Hydrogen in a hard sphere with a rhombic field and a magnetic field

In atomic units and without spin, H = ½(p + A)² − 1/r + 8(x² − y²), with A = 2(−y, x, 0), in the continuum ball r < 1, with ψ = 0 at its wall. Enclose E, the lowest level with L_z ≡ 0 mod 2 and even parity in z. Levels are counted within that sector.

Bounds are rounded outwards (lower ones and floors down, upper ones up). Gaps come from the printed numbers.

Split off U = 8(x² − y²) + 2(x² + y²), which is at least −8 in the ball. The rest, including 2L_z, separates, and local energies bound its first levels:
level | orbital (m) | at least | with U = −8
1 | 1s | 2.37 | −5.63
2 | 3d (−2) | 10.96 | 2.96
3 | 3d (0) | 14.96 | 6.96
4 | 2s | 16.57 | 8.57
5 | 3d (2) | 18.96 | 10.96
6 | 5g (−4) | 24.03 | 16.03

Try f = (1 − r)Y(0, 0), where Y(ℓ, m) are normalized spherical harmonics with Condon–Shortley signs.
  (x² − y²)Y(0, 0) = r²[(√30/15)Y(2, 2) + (√30/15)Y(2, −2)], and ⟨r²⟩ = 2/7.
  (x² + y²)Y(0, 0) = r²[(2/3)Y(0, 0) − (2√5/15)Y(2, 0)], and ⟨r²⟩ = 2/7.
With ⟨½p²⟩ = 5 and ⟨1/r⟩ = 5/2, E ≤ 5 − 2.5 + 8/21 ≤ 2.89, and the variance is 6.652. Temple's bound E ≥ ⟨H⟩ − variance/(ρ − ⟨H⟩) needs a floor ρ under level 2 but above ⟨H⟩, and 2.96 is one.

To raise it, replace U by sU − 8(1 − s), so that every level rises with s. A floor ρ for one level then stays valid at larger s. There, each negative root of (H − ρ)v = μ(H − ρ)²v in a basis gives a floor ρ + 1/μ for one of the levels below (Lehmann). With 280 polynomials, and each s chosen beforehand from their Ritz values:
s | floor used | new floors, from level 1 | seconds, given the matrices
0.5 | 16.03 for level 6 | −1.50, 7.22, 11.15, 12.72, 15.44 | 0.05
0.8 | 15.44 for level 5 | 0.95, 9.68, 13.64, 15.17 | 0.03
0.95 | 15.17 for level 4 | 2.16, 10.88, 14.88 | 0.03
1 | 14.88 for level 3 | 2.57, 11.27 | 0.03
With ρ = 11.27 as the floor for level 2, the single function f gives about 2.881 − 6.652/8.389, so E ≥ 2.08. Three orthogonal functions, each normalized, do better:
function | row of H | row of H² | coefficient
(1 − r)Y(0, 0) | 2.881, 1.575, 1.008 | 14.952, 48.657, 26.957 | 30
(1 − r)(r − 1/2)Y(0, 0) | 1.575, 17.944, 1.067 | 48.657, 470.448, 51.927 | −3
r²(1 − r)Y(2, 2) | 1.008, 1.067, 21.373 | 26.957, 51.927, 602.238 | −1
That mixture has ⟨H⟩ ≈ 2438.191/910 ≈ 2.679, ⟨H²⟩ ≈ 8228.952/910 ≈ 9.043 and variance 1.87, so 2.46 ≤ E ≤ 2.68.

Lehmann's lower bound is Temple's for the best mixture. Here it and Ritz's upper bound use polynomials in r, x, y and z that vanish at the wall, and Δ ≈ 8.70 is the distance to level 2.
degree | functions | Lehmann from 2.96 | Lehmann from 11.27 | Ritz | gap/Δ | seconds, given the matrices
1 | 1 | −82 | 2.08 | 2.89 | 0.093 | 0.003
2 | 2 | −8 | 2.43 | 2.72 | 0.033 | 0.003
3 | 6 | 0.1 | 2.537 | 2.592 | 0.0063 | 0.004
4 | 10 | 2.41 | 2.5706 | 2.5745 | 4.5e-4 | 0.004
5 | 19 | 2.505 | 2.57205 | 2.57294 | 1.0e-4 | 0.006
7 | 44 | 2.57184 | 2.572585 | 2.572602 | 2.0e-6 | 0.007
9 | 85 | 2.5725966 | 2.57259951 | 2.57259965 | 1.6e-8 | 0.01

The best function has ⟨x² − y²⟩ ≈ −0.0337 (f has 0) and ⟨x² + y²⟩ ≈ 0.169 (f has 0.190), and its largest weights are 0.98756 on Y(0, 0), 0.00966 on Y(2, −2), 0.00270 on Y(2, 2), 5.2e-5 on Y(4, −4) and 2.3e-5 on Y(2, 0) (uncertified).

Scaling the applied fields:
factor | steps in s | level 2's floor before | after | lower | upper
0.1 | 0 | 13.76 | 13.76 | 2.3760 | 2.3761
0.3 | 2 | 11.36 | 13.16 | 2.3926 | 2.3927
0.7 | 1 | 6.56 | 12.26 | 2.4736 | 2.4737
1 | 4 | 2.96 | 11.27 | 2.5725 | 2.5726
1.3 | 5 | −0.64 | 10.38 | 2.6985 | 2.6986